Weighted clusters for the transverse-field Ising ferromagnet on a bond-depleted simple cubic lattice, J = (−1, −0.6, −0.4, −0.3), h = 2

Spins 1/2 with Pauli matrices X, Y, Z sit on an infinite simple cubic lattice with 1/6 of its bonds removed. Its 3D cell has eight sites (A1 to A4, B1 to B4), and B1(1,0,0) is B1 shifted by (1,0,0) cells. Each cell's 20 bonds form four symmetry classes:
class 1, J₁ = −1: B1–B1(1,0,0), B2–B2(1,0,0), B3–B3(1,0,0), B4–B4(1,0,0) (making chains)
class 2, J₂ = −0.6: A1–A1(1,0,0), A2–A2(1,0,0), A3–A3(1,0,0), A4–A4(1,0,0) (making chains)
class 3, J₃ = −0.4: A1–A2, A1–A4(0,0,1), A2–A3(0,−1,0), A3–A4(0,1,1) (making squares)
class 4, J₄ = −0.3: A1–B1, A1–B2, A2–B3, A2–B4, A3–B1, A3–B2, A4–B3, A4–B4 (making squares)
H = Σ J ZᵢZⱼ − h Σ Xᵢ counts each bond once, with h = 2. Bound the ground-state energy per site, e.

Bounds are rounded outwards (lower ones down, upper ones up). Unless stated otherwise, gaps and percentages come from the printed numbers.

Let z₁, z₂, z₃, z₄ be the means of ⟨ZZ⟩ over each class and x(A), x(B) those of ⟨X⟩ over each letter's sites. Then e = −0.5 z₁ − 0.3 z₂ − 0.2 z₃ − 0.3 z₄ − x(A) − x(B). A site's X term anticommutes with its half of its bonds, of norm 1.3 at an A site and 1.3 at a B site. Their squares add, so e ≥ −(1/2)√(2² + 1.3²) − (1/2)√(2² + 1.3²) ≥ −2.3854.

Any state bounds e from above. These repeat a unit along the given cell vectors, perhaps with commuting or disjoint gates on top, so that interval arithmetic can evaluate them on the infinite lattice.
optimized unit | repeated by | e ≤
eight unentangled spins | (1,0,0) (0,1,0) (0,0,1) | −2.0692
eight spins with 20 commuting gates exp(−iθSᶻSᶻ), one a bond, in local axes | (1,0,0) (0,1,0) (0,0,1) | −2.1071
one 15-site and three 3-site clusters | (3,0,0) (1,0,1) (0,1,0) | −2.0946
one 15-site and three 3-site clusters joined by six 4-site gates | (3,0,0) (0,1,0) (0,0,1) | −2.1108

For Anderson's cluster bound, spread one cell's total couplings, −4 for z₁, −2.4 for z₂, −1.6 for z₃, −2.4 for z₄, −8 for x(A) and −8 for x(B), over the matching terms in a cluster, to make an operator W. Averaged over its symmetry copies, ⟨W⟩ = 8e in the ground state, so e ≥ λ/8 for its lowest eigenvalue λ. The weights can be tuned, and other terms added with weights that cancel over equivalent places, since neither changes that average. These are five of 38 clusters tried with tuned weights, each the best trade-off of bound and simplicity in its size range, except IV, picked as a weaker contrast:
I, a class-4 bond with six of its eight neighbours: A1, B1, A2, A4(0,0,1), A1(1,0,0), A1(−1,0,0), B1(1,0,0), B1(−1,0,0)
II, a class-4 bond with its eight neighbours: A1, B1, A3, B2, A2, A4(0,0,1), A1(1,0,0), A1(−1,0,0), B1(1,0,0), B1(−1,0,0)
III, A1 with its six neighbours and four further sites: A1, A1(1,0,0), A1(−1,0,0), A2, A4(0,0,1), B1, B2, B1(1,0,0), B1(−1,0,0), B2(1,0,0), B2(−1,0,0)
IV, B1 with its four neighbours and six further sites: B1, A1, A3, B1(1,0,0), B1(−1,0,0), A4(0,0,1), A4(0,1,1), A1(1,0,0), A1(−1,0,0), A3(1,0,0), A3(−1,0,0)
V, A1 with its six neighbours and six further sites: A1, A2, A4(0,0,1), A3(0,−1,0), B1, B2, A3, A1(1,0,0), A1(−1,0,0), B1(1,0,0), B1(−1,0,0), B2(1,0,0), B2(−1,0,0)

The table has certified lower bounds on e, with the number of free weights in brackets. The gap is from a row's best bound to the best trial state's energy, relative to that energy's magnitude, 2.1108.
cluster | sites | bonds by class | equal weights | tuned weights | added pair terms | added three-site terms | gap | seconds
I | 8 | 2+2+2+3 | −2.2304 | −2.1698 (6) | −2.1685 (16) | −2.1684 (46) | 2.7% | 0.7
II | 10 | 2+2+2+6 | −2.2616 | −2.1604 (11) | −2.1552 (42) | not run | 2.1% | 1
III | 11 | 4+2+2+6 | −2.2196 | −2.1598 (4) | −2.1586 (12) | −2.1586 (50) | 2.3% | 4
IV | 11 | 2+4+2+6 | −2.2103 | −2.1684 (4) | −2.1665 (12) | −2.1665 (50) | 2.6% | 2
V | 13 | 4+2+4+8 | −2.2315 | −2.1554 (8) | −2.1513 (26) | not run | 1.9% | 9
On V, tuned weights close 63% of the gap from −2.2315 and added pair terms 3.4%. The 10 sites of II beat the 11 of IV by 0.0113.

Number the sites of II from 1 to 10. Each row's terms share its weight evenly.
for | terms | equal weight | mean in a ground state of that W | tuned weight
z₁ | 2–9, 2–10 | −4 | 0.529 | −4
z₂ | 1–7, 1–8 | −2.4 | 0.525 | −2.4
z₃ | 1–5 | −0.8 | 0.367 | −0.8
z₃ | 1–6 | −0.8 | 0.367 | −0.8
z₄ | 1–2 | −0.4 | 0.383 | −1.54
z₄ | 1–4 | −0.4 | 0.169 | −0.31
z₄ | 2–3 | −0.4 | 0.188 | −0.39
z₄ | 3–4 | −0.4 | 0.142 | 0.05
z₄ | 7–9, 8–10 | −0.8 | 0.291 | −0.21
x(A) | 1 | −4/3 | 0.660 | −5.58
x(A) | 3 | −4/3 | 0.972 | 0
x(A) | 5 | −4/3 | 0.925 | −0.42
x(A) | 6 | −4/3 | 0.925 | −0.43
x(A) | 7, 8 | −8/3 | 0.828 | −1.57
x(B) | 2 | −2 | 0.719 | −5.76
x(B) | 4 | −2 | 0.977 | 0
x(B) | 9, 10 | −4 | 0.826 | −2.24
Equal weights let x(A) be 0.660 on site 1 but 0.972 on the equivalent site 3. Tuning gives these two terms the weights −5.6 and 0, and both means become 0.878 in a mixture of the tuned W's lowest states. With these rounded weights, interval Cholesky factorization proves W ≥ −17.2853, so e ≥ −2.1607. The table's −2.1604 comes from a separate certificate, with the weights tuned to seven decimals.

That optimum still tells apart operators that the lattice makes equivalent. Added terms equalize the sets (a), (b) and (c) in turn, each the best of up to four tried, using five of the 31 further free weights.
set | added terms | mean just before its turn | weight
(a) | Z₂Z₆ | 0.182 | −0.11
(a) | Z₄Z₅ | 0.309 | 0.11
(b) | Y₁Y₉, Y₁Y₁₀ | −0.022 | 0.17
(b) | Y₂Y₇, Y₂Y₈ | −0.016 | 0.29
(b) | Y₃Y₉, Y₃Y₁₀ | −0.097 | −0.28
(b) | Y₄Y₇, Y₄Y₈ | −0.099 | −0.18
(c) | Y₂Y₅ | −0.006 | 0.08
(c) | Y₄Y₆ | −0.128 | −0.08
The 17 earlier weights are now −4, −2.4, −0.79, −0.81, −1.26, −0.6, −0.55, 0.09, −0.08, −5.65, −0.05, −0.33, −0.51, −1.46, −5.9, −0.05, −2.05. With this rounding, W ≥ −17.2543, so e ≥ −2.1568, a gain of 0.0039. With unrounded weights, the three steps bring 24%, 59% and 17% of the gain. The table's −2.1552 comes from a separate certificate, with all 42 free weights tuned to seven decimals.

The best lower bound is the table's entry for V with added pair terms, whose certificate isn't printed. So −2.1513 ≤ e ≤ −2.1108, which is 0.0416 to 0.0821 below the unentangled state's −2.0692. Quantum Monte Carlo on 1280 sites at temperature 1/10 gives an uncertified −2.1174 ± 0.0007, 84% of the way from the lower bound to the upper.
uncertified mean | optimum of cluster V | best trial state | difference × coefficient in e
z₁ | 0.3788 | 0.3587 | 0.0101
z₂ | 0.3056 | 0.3289 | −0.0070
z₃ | 0.2695 | 0.3013 | −0.0064
z₄ | 0.2064 | 0.2335 | −0.0081
x(A) | 0.8851 | 0.8487 | 0.0364
x(B) | 0.8693 | 0.8538 | 0.0155
The last column adds up to 0.0405, which is cluster V's gap.

Retuning cluster III, without added terms, at other values of h gives these bounds, beside some of its uncertified means:
h | e ≥ | x(A) | x(B)
0.5 | −1.3484 | 0.19 | 0.19
1 | −1.4970 | 0.40 | 0.41
1.5 | −1.7643 | 0.67 | 0.69
2.5 | −2.6149 | 0.94 | 0.93
3 | −3.0903 | 0.97 | 0.96
4 | −4.0637 | 0.98 | 0.98
Used as a trial state at another h, the original ground state has energy e + (−0.5 x(A) − 0.5 x(B))(h − 2), which can't be below that row's bound. Since e ≤ −2.1108, h = 4 gives 0.5 x(A) + 0.5 x(B) ≤ (−4.0637 + 2.1108)/(−2) ≤ 0.977 and h = 1.5 gives 0.5 x(A) + 0.5 x(B) ≥ (−1.7643 + 2.1108)/0.5 ≥ 0.693.